Ising square pyramid of five spins with a staggered mode

With Pauli matrices X, Y, Z, and no cut-off on the quanta, whose energy is the unit,
H = h + a†a + gV(a + a†), g = 0.3,
h = 0.25(X₁ + X₂ + X₃ + X₄ + X₅) + 0.25(Z₁Z₂ + Z₁Z₃ + Z₁Z₄ + Z₁Z₅ + Z₂Z₃ + Z₂Z₅ + Z₃Z₄ + Z₄Z₅),
V = Z₁ − Z₂ − Z₃ − Z₄ − Z₅.
Enclose the lowest energy E.

Bounds are rounded outwards (lower ones down, upper ones up). Gaps come from the printed numbers.

h has the lowest level −1.608. With |A|² = A†A, dropping |a + gV|² leaves h − 0.09V² ≥ −2.542, where
V² = 5 − 2(Z₁Z₂ + Z₁Z₃ + Z₁Z₄ + Z₁Z₅ − Z₂Z₃ − Z₂Z₄ − Z₂Z₅ − Z₃Z₄ − Z₃Z₅ − Z₄Z₅).
The bound ignores the commutators
C = [h, V] = −0.5i(Y₁ − Y₂ − Y₃ − Y₄ − Y₅),
D = [V, C] = −X₁ − X₂ − X₃ − X₄ − X₅,
C†C = 1.25 − 0.5(Y₁Y₂ + Y₁Y₃ + Y₁Y₄ + Y₁Y₅ − Y₂Y₃ − Y₂Y₄ − Y₂Y₅ − Y₃Y₄ − Y₃Y₅ − Y₄Y₅).

Eigenstates have ⟨[H, Va]⟩ = ⟨(C − V)a − gV²⟩ = 0. Adding cg times this and its adjoint turns the square into |a + g(1 − c)V − gcC|², and leaves h − g²[(1 + c²)V² − c(1 − c)D + c²C†C]. Its lowest level, a lower bound on E for any c, is at least −2.539 at c = 0.02, −2.538 at 0.03, −2.537 at 0.05, −2.542 at 0.1 and −2.559 at 0.15 (near the best of eleven values tried, 8 ms in all). For c = 0.05 the operator is
h − 0.090225V² + 0.004275D − 0.000225C†C = −0.45140625 + 0.245725(X₁ + X₂ + X₃ + X₄ + X₅) + 0.0001125(Y₁Y₂ + Y₁Y₃ + Y₁Y₄ + Y₁Y₅ − Y₂Y₃ − Y₂Y₄ − Y₂Y₅ − Y₃Y₄ − Y₃Y₅ − Y₄Y₅) + 0.43045(Z₁Z₂ + Z₁Z₃ + Z₁Z₄ + Z₁Z₅) + 0.06955(Z₂Z₃ + Z₂Z₅ + Z₃Z₄ + Z₄Z₅) − 0.18045(Z₂Z₄ + Z₃Z₅).

The adiabatic bound works with the coordinate q = (a + a†)/2 instead. The zero-point energy of an oscillator of frequency κ gives a†a ≥ (1 − κ²)q² − (1 − κ)/2, and what is left can be minimized at each q. The lowest level of h + 0.6qV is concave in q, so it lies above its chords, and its slope is at most 3 in size. At q = 0, ±0.25, …, ±1.75 it is at least −1.609, −1.771, −2.164, −2.7, −3.324, −3.998, −4.7, −5.417. With κ = 0.1 the worst piece is −0.488 − 2.808q + 0.99q² − 0.45, at q ≈ 1.418, so E ≥ −2.930. A finer and wider grid gives −2.927 at κ = 0.1, and a coherent state at q = 1.4375 gives E ≤ −2.456.

Ritz gives −1.879 with 1 quantum, −2.104 with 2, −2.385 with 4 and −2.4849 with 8. From below, E ≥ x if every 32×32 pivot Fₙ = h + n − x − (n + 1)g²VFₙ₊₁⁻¹V is positive, where a completed square shows Fₙ ≥ n/2 for large n. With that and Ritz at 22 quanta, E is in [−2.4864564, −2.4864563] (40 ms). Relative to the shift from h's level (≈ 0.878) the gaps are 6.3% (square), 5.8% (commutator) and 50% (adiabatic).

uncertified means | h | V² | D | C†C
lowest level at c = 0 | −0.72 | 20.26 | 2.39 | 0.81
at c = 0.05 | −0.70 | 20.45 | 2.34 | 0.83
Ritz state, with ⟨a†a⟩ ≈ 1.9 | −0.56 | 21.62 | 1.88 | 1.24

As g varies, with the lower bounds on the left:
g | square | commutator (c) | adiabatic (κ) | E | coherent state
0.075 | −1.630 | −1.628 (0.2) | −1.658 (0.92) | [−1.623, −1.622] | −1.608
0.15 | −1.708 | −1.699 (0.2) | −1.802 (0.65) | [−1.677, −1.676] | −1.608
0.225 | −1.917 | −1.905 (0.15) | −2.141 (0.3) | [−1.845, −1.844] | −1.723
0.3 | −2.542 | −2.537 (0.05) | −2.927 (0.1) | [−2.487, −2.486] | −2.456
0.45 | −5.167 | −5.166 (0.02) | −5.631 (0.05) | [−5.148, −5.147] | −5.142
0.6 | −9.056 | −9.056 (0.01) | −9.542 (0.05) | [−9.046, −9.045] | −9.044